A one-dimensional cluster ABCD with contact forces

The real line holds one particle A of mass 3, one particle B of mass 3, one particle C of mass 5 and a fixed centre D. H = Σpᵢ²/2mᵢ + Σgᵢⱼδ(xᵢ − xⱼ) over six pairs (ħ = 1), where g(AB) = −3, g(AC) = −1, g(AD) = −1, g(BC) = −2, g(BD) = −2 and g(CD) = −1. Is ABCD stable, and where is the bottom E of its spectrum?

Decimal bounds, including those on the margin of stability, are rounded outwards (lower ones down, upper ones up). Percentages come from the printed bounds.

A pair of reduced mass μ has the cusp exp(−κ|x|), with κ = −μg: κ(AB) = 3 × 3/2 = 9/2, κ(AC) = 1 × 15/8 = 15/8, κ(AD) = 1 × 3 = 3, κ(BC) = 2 × 15/8 = 15/4, κ(BD) = 2 × 3 = 6 and κ(CD) = 1 × 5 = 5. So AB is bound at −½ × 9/2 × 3 = −27/4, AC is bound at −½ × 15/8 × 1 = −15/16, AD is bound at −½ × 3 × 1 = −3/2, BC is bound at −½ × 15/4 × 2 = −15/4, BD is bound at −½ × 6 × 2 = −6 and CD is bound at −½ × 5 × 1 = −5/2.

Share each particle's kinetic energy equally among its attractive pairs (three for A, three for B, three for C), which then have reduced masses μ(AB) = 9/2, μ(AC) = 45/8, μ(AD) = 9, μ(BC) = 45/8, μ(BD) = 9 and μ(CD) = 15. That gives E ≥ −Σμg²/2 = −1029/16 = −64.3125.

Barta: E is at least the least Hψ/ψ of any positive ψ. The product ψ of the six cusps cancels every δ, and decays in each gap at the rate a = Σκ of the pairs spanning it. With vᵢ = −∂ᵢ ln ψ/mᵢ, the twelve orderings up to reflection have
ordering | a | v | Hψ/ψ = −Σ½mv² | probability, rounded to sum to 1
ABCD | 75/8, 117/8, 14 | −25/8, −7/4, 1/8, 0 | −617/32 | 0.0958
ABDC | 75/8, 117/8, 85/8 | −25/8, −7/4, 0, 17/8 | −977/32 | 0.1263
ACBD | 75/8, 65/4, 14 | −25/8, −11/8, 3/4, 0 | −647/32 | 0.0863
ACDB | 75/8, 65/4, 57/4 | −25/8, −11/8, 0, 19/4 | −1703/32 | 0.0847
ADBC | 75/8, 139/8, 85/8 | −25/8, 0, 9/4, 17/8 | −1073/32 | 0.1063
ADCB | 75/8, 139/8, 57/4 | −25/8, 0, 5/8, 19/4 | −1583/32 | 0.0793
BACD | 57/4, 117/8, 14 | −19/4, −1/8, 1/8, 0 | −1085/32 | 0.0630
BADC | 57/4, 117/8, 85/8 | −19/4, −1/8, 0, 17/8 | −1445/32 | 0.0831
BCAD | 57/4, 139/8, 14 | −19/4, −5/8, 9/8, 0 | −1175/32 | 0.0531
BDAC | 57/4, 65/4, 85/8 | −19/4, 0, 15/8, 17/8 | −1613/32 | 0.0748
CABD | 85/8, 65/4, 14 | −17/8, −15/8, 3/4, 0 | −557/32 | 0.0761
CBAD | 85/8, 139/8, 14 | −17/8, −9/4, 9/8, 0 | −665/32 | 0.0712
The least value, in ACDB, proves E ≥ −1703/32 ≥ −53.2188. The probabilities go as 1/Πa, and averaging with their unrounded values gives E ≤ −33.8555.

The v need not be a gradient. Squaring ∂ᵢ + mᵢvᵢ proves E ≥ −max Σ½mv² whenever the separation speeds of two neighbours, before and after their exchange, add up to at least −2g: 6 for AB, 2 for AC, 2 for AD, 4 for BC, 4 for BD and 2 for CD. The centre D keeps v = 0. The optimum rounds to this, with v reversed and negated in mirror images.
ordering | v | Σ½mv²
ABCD | −4.3, −2.36, −0.07, 0 | 36.10165
ABDC | −3.79, −1.85, 0, 1.93 | 35.99215
ACBD | −4, −2.15, −0.44, 0 | 35.84665
ACDB | −2.89, −1.33, 0, 3.56 | 35.9608
ADBC | −2.76, 0, 2.15, 2.65 | 35.9164
ADCB | −2.43, 0, 0.67, 4.17 | 36.06295
BACD | −4.82, −0.76, −0.25, 0 | 35.87125
BADC | −4.33, −0.27, 0, 1.75 | 35.88895
BCAD | −4.68, −1.06, 0.43, 0 | 35.93995
BDAC | −3.63, 0, 1.73, 2.17 | 36.02695
CABD | −3.04, −2.89, −0.37, 0 | 35.8375
CBAD | −3.1, −2.72, 0.76, 0 | 35.989
In ABDC, for instance, AB has 1.94 + 4.06 = 6 with BADC, BD has 1.85 + 2.15 = 4 with ADBC and DC has 1.93 + 0.07 = 2 with ABCD. Hence E ≥ −36.10165.

For an upper bound, let the rate in a gap depend freely on the two groups that it separates: a = 9.7 for A–BCD, 12.9 for B–ACD, 11.3 for C–ABD, 17.4 for D–ABC, 15.4 for AB–CD, 17.4 for AC–BD and 18.3 for AD–BC.
ordering | probability, rounded to sum to 1 | v | Σ½mv² | contacts Σga
ABCD | 0.0827 | −97/30, −1.9, −0.4, 0 | 21.50 | −29.1 − 30.8 − 17.4 = −77.3
ABDC | 0.1273 | −97/30, −1.9, 0, 2.26 | 33.87 | −29.1 − 30.8 − 11.3 = −71.2
ACBD | 0.0731 | −97/30, −1.54, 0, 0 | 21.61 | −9.7 − 34.8 − 34.8 = −79.3
ACDB | 0.0987 | −97/30, −1.54, 0, 4.3 | 49.35 | −9.7 − 17.4 − 25.8 = −52.9
ADBC | 0.1071 | −97/30, 0, 7/3, 2.26 | 36.62 | −9.7 − 36.6 − 22.6 = −68.9
ADCB | 0.0938 | −97/30, 0, 1.08, 4.3 | 46.33 | −9.7 − 18.3 − 25.8 = −53.8
BACD | 0.0621 | −4.3, −5/6, −0.4, 0 | 29.18 | −38.7 − 15.4 − 17.4 = −71.5
BADC | 0.0957 | −4.3, −5/6, 0, 2.26 | 41.55 | −38.7 − 15.4 − 11.3 = −65.4
BCAD | 0.0523 | −4.3, −1.08, 0.3, 0 | 30.79 | −25.8 − 18.3 − 17.4 = −61.5
BDAC | 0.0847 | −4.3, 0, 61/30, 2.26 | 46.71 | −25.8 − 17.4 − 11.3 = −54.5
CABD | 0.0628 | −2.26, −61/30, 0, 0 | 18.97 | −11.3 − 52.2 − 34.8 = −98.3
CBAD | 0.0597 | −2.26, −7/3, 0.3, 0 | 21.07 | −22.6 − 54.9 − 17.4 = −94.9
The unrounded entries give E ≤ −34.6615, and sums of 3, 8 and 24 such functions give −34.7747, −35.0011 and −35.2092 (0.73 s).

Against E ≤ −35.2092, relative gaps are 83% for shared kinetic energy, 51% for Barta and 2.1% for the unrounded v, whose bound is −35.9629 (10 ms). Uncertified, the optimum's multipliers (and the trial state) give probability 0.130 (0.130) to ABDC, 0.112 (0.111) to ADBC and 0.123 (0.109) to ACDB, the trial state's three likeliest orderings, while ⟨δ⟩ is 6.60 (6.39) for AB, 5.28 (5.31) for AC, 6.72 (6.82) for AD, 6.78 (6.53) for BC, 9.16 (8.77) for BD and 8.26 (8.44) for CD.

The same bound on the fragments gives thresholds of at least −19.2692 for C + ABD, at least −17.0544 for A + BCD, at least −14.4117 for D + ABC, −37/4 for AB + CD, −111/16 for AC + BD, at least −6.5999 for B + ACD and −21/4 for AD + BC. So ABCD is stable, by at least 15.9400, or about 45% of |E|.